A ladder of bounds on the lowest ¹A₁, ³A₁ and ³B₂ levels of BeH₃⁵⁺ (T shape, R = 1.25 bohr)

Two electrons move in the continuum around fixed nuclei: H(2), H(3) and Be are each a distance R from H(1), with H(2) and H(3) opposite and Be at right angles to them, where R = 1.25. In atomic units Ĥ = h₁ + h₂ + 1/r₁₂, with h = −∇²/2 − 1/r_H(1) − 1/r_H(2) − 1/r_H(3) − 4/r_Be. Energies omit the nuclear repulsion, 2·1/1.25 + 4/1.25 + 2·4/1.768 + 1/2.5 ≈ 9.725. The point group is C2v, with H(1) at (0, 0, −0.71), H(2) at (0, 1.25, −0.71), H(3) at (0, −1.25, −0.71) and Be at (0, 0, 0.54). In each of the sectors ¹A₁ (totally symmetric), ³A₁ and ³B₂ (transforming like y), the levels are E₀ ≤ E₁ ≤ …, with each multiplet counted once. Enclose E₀.

Bounds are rounded outwards (lower ones and ρ down, upper ones up). Percentage gaps come from the printed numbers.

The simplest bound unites the centres. With the hydrogen-like g_A = −∇²/2 − 7/r_A, h = (1/7)g_H(1) + (1/7)g_H(2) + (1/7)g_H(3) + (4/7)g_Be, so dropping the repulsion and filling each g's shells gives at least −49 for singlets (1s²) and −30.625 for triplets (1s 2s). The states of h below −1.9 are counted by the eigenvalues above 1 of its Birman–Schwinger kernel. Expanding that in 1540 Sturmians, with a bound on the rest, shows that eigenvalue number 14 is at most 0.973, so there are only 13: 6×a₁ + 3×b₂ + 3×b₁ + a₂. Gaussian orbitals |i⟩ approximate those, and 4×a₁ + 2×b₂ + 2×b₁ more, marked °, allow for correlation. Bounds on their residuals prove h ≥ Σ eᵢ|i⟩⟨i| − 1.9(1 − P), where P projects on all 21. These are the main ones used below, with their radius about the centre of charge, their mean inverse distance from each kind of centre (which shows where they sit) and their e:

orbital | √⟨r²⟩ | ⟨1/r_H(1)⟩ | ⟨1/r_H(2)⟩ | ⟨1/r_Be⟩ | e
1a₁ | 0.674 | 0.82 | 0.57 | 3.99 | −9.945
2a₁ | 1.05 | 1.52 | 0.81 | 1.02 | −4.811
1b₂ | 1.30 | 0.79 | 0.79 | 0.95 | −4.038
3a₁ | 1.6 | 0.57 | 0.49 | 1.05 | −3.397
2b₂ | 1.7 | 0.68 | 0.79 | 0.78 | −2.859
4a₁ | 1.7 | 0.85 | 0.66 | 0.81 | −2.743
5a₁ | 1.9 | 0.80 | 0.74 | 0.65 | −2.615
3b₂ | 2.5 | 0.48 | 0.46 | 0.54 | −2.069
4b₂° | 1.8 | 0.76 | 0.87 | 1.00 | −1.185

¹A₁ has 10·11/2 (a₁⊗a₁) + 5·6/2 (b₂⊗b₂) + 5·6/2 (b₁⊗b₁) + 1·2/2 (a₂⊗a₂) = 86 configurations. ³A₁ has 10·9/2 (a₁⊗a₁) + 5·4/2 (b₂⊗b₂) + 5·4/2 (b₁⊗b₁) = 65 configurations. ³B₂ has 10·5 (a₁⊗b₂) + 5·1 (b₁⊗a₂) = 55 configurations. Without repulsion a configuration has its bare energy, the sum of its e. A state with an electron outside P is only known to lie above −9.945 − 1.9 = −11.845, a ceiling on every bound from these orbitals. Bazley's projection restores part of the repulsion: by Cauchy–Schwarz, 1/r₁₂ is at least the operator that is (Q r₁₂ Q)⁻¹ on a set Q of configurations and 0 elsewhere, so that replacement lowers every level.

Alone in Q, a configuration is lifted by 1/⟨r₁₂⟩, which is less than its true ⟨1/r₁₂⟩, while the others stay at their bare energies. The lowest few are:

sector | configuration | bare | ⟨r₁₂⟩ | bare + 1/⟨r₁₂⟩ | ⟨1/r₁₂⟩
¹A₁ | (1a₁)² | −9.945 − 9.945 = −19.890 | 0.5493 | −18.07 | 2.49
¹A₁ | 1a₁ 2a₁ | −9.945 − 4.811 = −14.756 | 1.297 | −13.98 | 1.02
¹A₁ | 1a₁ 3a₁ | −9.945 − 3.397 = −13.342 | 1.353 | −12.60 | 1.03
¹A₁ | 1a₁ 4a₁ | −9.945 − 2.743 = −12.688 | 1.841 | −12.14 | 0.805
³A₁ | 1a₁ 2a₁ | −9.945 − 4.811 = −14.756 | 1.354 | −14.02 | 0.857
³A₁ | 1a₁ 3a₁ | −9.945 − 3.397 = −13.342 | 1.396 | −12.63 | 0.857
³A₁ | 1a₁ 4a₁ | −9.945 − 2.743 = −12.688 | 1.869 | −12.15 | 0.692
³A₁ | 1a₁ 5a₁ | −9.945 − 2.615 = −12.560 | 1.892 | −12.03 | 0.612
³B₂ | 1a₁ 1b₂ | −9.945 − 4.038 = −13.983 | 1.373 | −13.25 | 0.870
³B₂ | 1a₁ 2b₂ | −9.945 − 2.859 = −12.804 | 1.730 | −12.23 | 0.723
³B₂ | 1a₁ 3b₂ | −9.945 − 2.069 = −12.014 | 2.379 | −11.59 | 0.520
³B₂ | 1a₁ 4b₂° | −9.945 − 1.185 = −11.130 | 1.751 | −10.56 | 0.824

With Q made of all configurations of the lowest orbitals (12 s in all), each sector's first two levels are bounded as follows:

orbitals | size of Q in ¹A₁ | E₀ ≥ | E₁ ≥ | size of Q in ³A₁ | E₀ ≥ | E₁ ≥ | size of Q in ³B₂ | E₀ ≥ | E₁ ≥
1 | 1 | −18.070 | −14.756 | 0 | −14.756 | −13.342 | 0 | −13.983 | −12.804
2 | 3 | −18.042 | −13.962 | 1 | −14.018 | −13.342 | 0 | −13.983 | −12.804
3 | 4 | −18.040 | −13.960 | 1 | −14.018 | −13.342 | 2 | −13.254 | −12.804
4 | 5 | −18.038 | −13.959 | 1 | −14.018 | −13.342 | 2 | −13.254 | −12.804
6 | 10 | −18.008 | −13.954 | 4 | −14.011 | −12.688 | 6 | −13.234 | −12.178
9 | 21 | −17.987 | −13.915 | 12 | −13.983 | −12.614 | 10 | −13.233 | −12.176
13 | 34 | −17.983 | −13.910 | 21 | −13.981 | −12.611 | 21 | −13.217 | −12.176
17 | 62 | −17.909 | −13.887 | 45 | −13.964 | −12.571 | 39 | −13.211 | −12.139
21 | 86 | −17.779 | −13.849 | 65 | −13.947 | −12.557 | 55 | −13.189 | −12.123

For a normalized ψ of K symmetrized correlated Gaussians, λ = ⟨Ĥ⟩ is an upper bound and r = (Ĥ − λ)ψ is the residual. If λ < ρ ≤ E₁, then (Ĥ − E₀)(Ĥ − ρ) ≥ 0, which gives Temple's E₀ ≥ λ − ‖r‖²/(ρ − λ). Even with half its kinetic energy, h is certified to stay above −19.8. So with T the electrons' kinetic energy and any s > 0, Ĥ + c ≥ (T + s)/2 for c = 39.6 + s/2. Dividing the product by Ĥ + c discounts the residual's short wavelengths, and gives the weighted bound E₀ ≥ λ − μ(ρ + c)/(ρ − λ) for a certified μ ≥ 2⟨r|(T + s)⁻¹|r⟩. Both norms are rounded up far enough to cover the rounding of λ.

¹A₁ has ρ = −13.849, s = 10 and c = 44.6:

K | λ | ‖r‖² | μ | Temple's bound | weighted bound | seconds
2 | −17.207 | 119 | 0.716 | −52.7 | −23.764 | 0.04
4 | −17.470 | 75.0 | 0.181 | −38.2 | −19.008 | 0.1
8 | −17.540 | 39.7 | 0.0293 | −28.3 | −17.785 | 0.2
16 | −17.5516 | 18.0 | 0.00473 | −22.42 | −17.5909 | 0.4
32 | −17.55380 | 7.13 | 0.000567 | −19.48 | −17.55851 | 1.0
64 | −17.554018 | 3.21 | 5.11×10⁻⁵ | −18.421 | −17.554443 | 3.3
128 | −17.5540371 | 1.19 | 3.21×10⁻⁶ | −17.876 | −17.5540638 | 15

In the last row ρ − λ = 3.7050371, so the weighted bound subtracts 3.21×10⁻⁶·30.751/3.7050371 ≤ 0.0000267.

³A₁ has ρ = −12.557, s = 10 and c = 44.6:

K | λ | ‖r‖² | μ | Temple's bound | weighted bound | seconds
4 | −13.800 | 54.4 | 0.189 | −57.6 | −18.673 | 0.1
8 | −13.884 | 36.0 | 0.0742 | −41.1 | −15.676 | 0.2
16 | −13.921 | 17.9 | 0.0195 | −27.1 | −14.380 | 0.4
32 | −13.9313 | 8.99 | 0.00346 | −20.48 | −14.0120 | 0.9
64 | −13.93279 | 4.27 | 0.000367 | −17.04 | −13.94134 | 3.2
128 | −13.932931 | 1.42 | 3.33×10⁻⁵ | −14.97 | −13.933707 | 12
256 | −13.932943 | 0.978 | 6.75×10⁻⁶ | −14.644 | −13.933101 | 53

In the last row ρ − λ = 1.375943, so the weighted bound subtracts 6.75×10⁻⁶·32.043/1.375943 ≤ 0.000158.

³B₂ has ρ = −12.123, s = 10 and c = 44.6:

K | λ | ‖r‖² | μ | Temple's bound | weighted bound | seconds
4 | −13.048 | 52.3 | 0.181 | −69.6 | −19.403 | 0.2
8 | −13.138 | 25.7 | 0.0493 | −38.5 | −14.716 | 0.2
16 | −13.164 | 16.4 | 0.0127 | −29.0 | −13.561 | 0.5
32 | −13.1706 | 6.47 | 0.00188 | −19.35 | −13.2289 | 1.4
64 | −13.17144 | 3.09 | 0.000231 | −16.12 | −13.17860 | 4.9
128 | −13.171533 | 1.49 | 2.98×10⁻⁵ | −14.60 | −13.172457 | 16
256 | −13.171544 | 0.967 | 6.60×10⁻⁶ | −14.094 | −13.171749 | 54

In the last row ρ − λ = 1.048544, so the weighted bound subtracts 6.60×10⁻⁶·32.477/1.048544 ≤ 0.000205.

Here are the lower bounds together. In brackets is each one's gap to the best upper bound, relative to the ionization energy (the ion's ground energy, from a separate trial function, less this level's upper bound: −9.943 + 17.554 = 7.611 for ¹A₁, −9.943 + 13.932 = 3.989 for ³A₁, −9.943 + 13.171 = 3.228 for ³B₂).

method | ¹A₁ | ³A₁ | ³B₂
united centres | −49 (413%) | −30.625 (418%) | −30.625 (541%)
bare | −19.890 (31%) | −14.756 (21%) | −13.983 (25%)
Bazley, one configuration | −18.070 (6.8%) | −14.018 (2.1%) | −13.255 (2.6%)
Bazley, 21 orbitals | −17.779 (3.0%) | −13.947 (0.35%) | −13.189 (0.54%)
Temple | −17.876 (4.2%) | −14.644 (18%) | −14.094 (29%)
weighted | −17.5540638 (0.00035%) | −13.933101 (0.0040%) | −13.171749 (0.0064%)
E₀ ∈ | [−17.5540638, −17.5540371] | [−13.933101, −13.932943] | [−13.171749, −13.171544]

³A₁ − ¹A₁ is in [3.6209361, 3.6211208], and the first row whose bound on ³A₁ proves that order is "bare". ³B₂ − ¹A₁ is in [4.3822881, 4.3825198], and the first row whose bound on ³B₂ proves that order is "bare". Adding at least 9.725 for the centres puts ¹A₁ above −7.830, at least 5.767 above separated ground-state Be²⁺ + H⁺ + H⁺ + H⁺ (at most −(4 − 5/16)² ≤ −13.597, by a screened 1s² trial function). Adding at least 9.725 for the centres puts ³A₁ above −4.209, at least 4.291 above separated ground-state Be³⁺ + H + H⁺ + H⁺ (−8 − 1/2 = −8.5). The lowest triplet is ³A₁, as the same methods give ³B₂ ≥ −13.171749, ³B₁ ≥ −12.815 and at least −11.845 in every other sector. The last trial functions have these means, which are not bounds (Σ runs over the electrons, and equivalent centres are averaged):

state | kinetic energy | r₁₂ | 1/r₁₂ | Σ1/r_H(1) | Σ1/r_H(2) | Σ1/r_Be
¹A₁ | 13.553 | 0.625 | 2.175 | 1.648 | 1.147 | 7.335
³A₁ | 9.962 | 1.46 | 0.785 | 2.303 | 1.401 | 4.894
³B₂ | 9.579 | 1.56 | 0.750 | 1.600 | 1.424 | 4.763